The mass polarization in the lowest ¹Pᵉ level of Fe²²⁺, from bounds on energies

Fe²²⁺ has four electrons around a clamped point nucleus of charge Z = 26. In the continuum, H = Σᵢ(pᵢ²/2 − 26/rᵢ) + Σᵢ<ⱼ 1/rᵢⱼ hartree. The sector ¹Pᵉ has spin 0, L = 1 and even parity, with multiplets at E₁ ≤ E₂ ≤ …. Enclose the mean of A = Σᵢ<ⱼ pᵢ·pⱼ in the exact state at E₁.

Bounds, including those on the percentage change in the shift, are rounded outwards (lower ones down, upper ones up). Widths and that change come from the printed bounds.

Let E(s) be the lowest ¹Pᵉ level of H + sA. Using the exact state as a trial function for it gives E(s) ≤ E₁ + s⟨A⟩. So an upper bound on E₁ and a lower bound on E(s) confine ⟨A⟩, from below if s > 0 and from above if s < 0. With 320 Gaussians exp(−Σ aᵢⱼ rᵢ·rⱼ) times one component of u × v, with u and v linear in the rᵢ, projected on ¹Pᵉ, E₁ ≤ −762.85859. That state has ⟨A⟩ = −51.02, which isn't a bound. A separate calculation gives E₁ ≥ −762.868 and E₂ ≥ −749.514.

With T the kinetic energy, (Σpᵢ)² ≥ 0 gives A ≥ −T, and Σ(pᵢ − pⱼ)² ≥ 0 gives A ≤ 3T. The virial theorem has ⟨T⟩ = −E₁, so for free −762.868 ≤ ⟨A⟩ ≤ 2288.604.

Temple's inequality for H + sA needs a lower bound ρ on its second level. The kinetic energy T + sA is at least (1 − s)T for s > 0, and (1 − 3|s|)T for s < 0. By dilation, −749.514 divided by the same factor will do. It sinks to −762.85859 at s = 0.017 and s = −0.0058, which limits the steps. We reoptimize the Gaussians for each s, and use the form of the inequality that weights the residual by inverse kinetic energy, in ball arithmetic. The sixth column is the width of E(s)'s enclosure divided by the size of s.
s | ρ | E(s) ≤ | E(s) ≥ | ⟨A⟩ | width per step | seconds
−0.003 | −756.321 | −762.70827 | −762.72783 | ≤ −43.58 | 6.5 | 210
−0.001 | −751.770 | −762.80788 | −762.81928 | ≤ −39.3 | 11 | 200
−0.0003 | −750.190 | −762.84332 | −762.85305 | ≤ −18.4 | 32 | 200
0.0003 | −749.739 | −762.87393 | −762.88298 | ≥ −81.3 | 30 | 220
0.001 | −750.265 | −762.90991 | −762.91980 | ≥ −61.3 | 9.9 | 190
0.003 | −751.770 | −763.01435 | −763.02554 | ≥ −55.65 | 3.7 | 210

The best steps are 0.003 and −0.003, so −55.65 ≤ ⟨A⟩ ≤ −43.58, a width of 1.6% of the kinetic energy. At s = 0 the same inequality gives E₁ ≥ −762.86799, a width of only 0.0094. The upper bounds at s = 0 and ±0.003 bend as −300s², so a step costs about 300|s| + 0.0094/|s|. That is least at |s| = 0.0056, where the two sides add up to 6.7, against the actual 12.

To first order a nucleus of mass M shifts the level by ⟨(Σpᵢ)²⟩/2M = (−E₁ + ⟨A⟩)/M. With −762.86799 ≤ E₁ ≤ −762.85859, the numerator lies in [707, 720]. In this level, 1s²2p3p at large Z, the momenta are proved to be opposed on average, which takes 5.7 to 7.3% from the shift that reduced masses alone would give.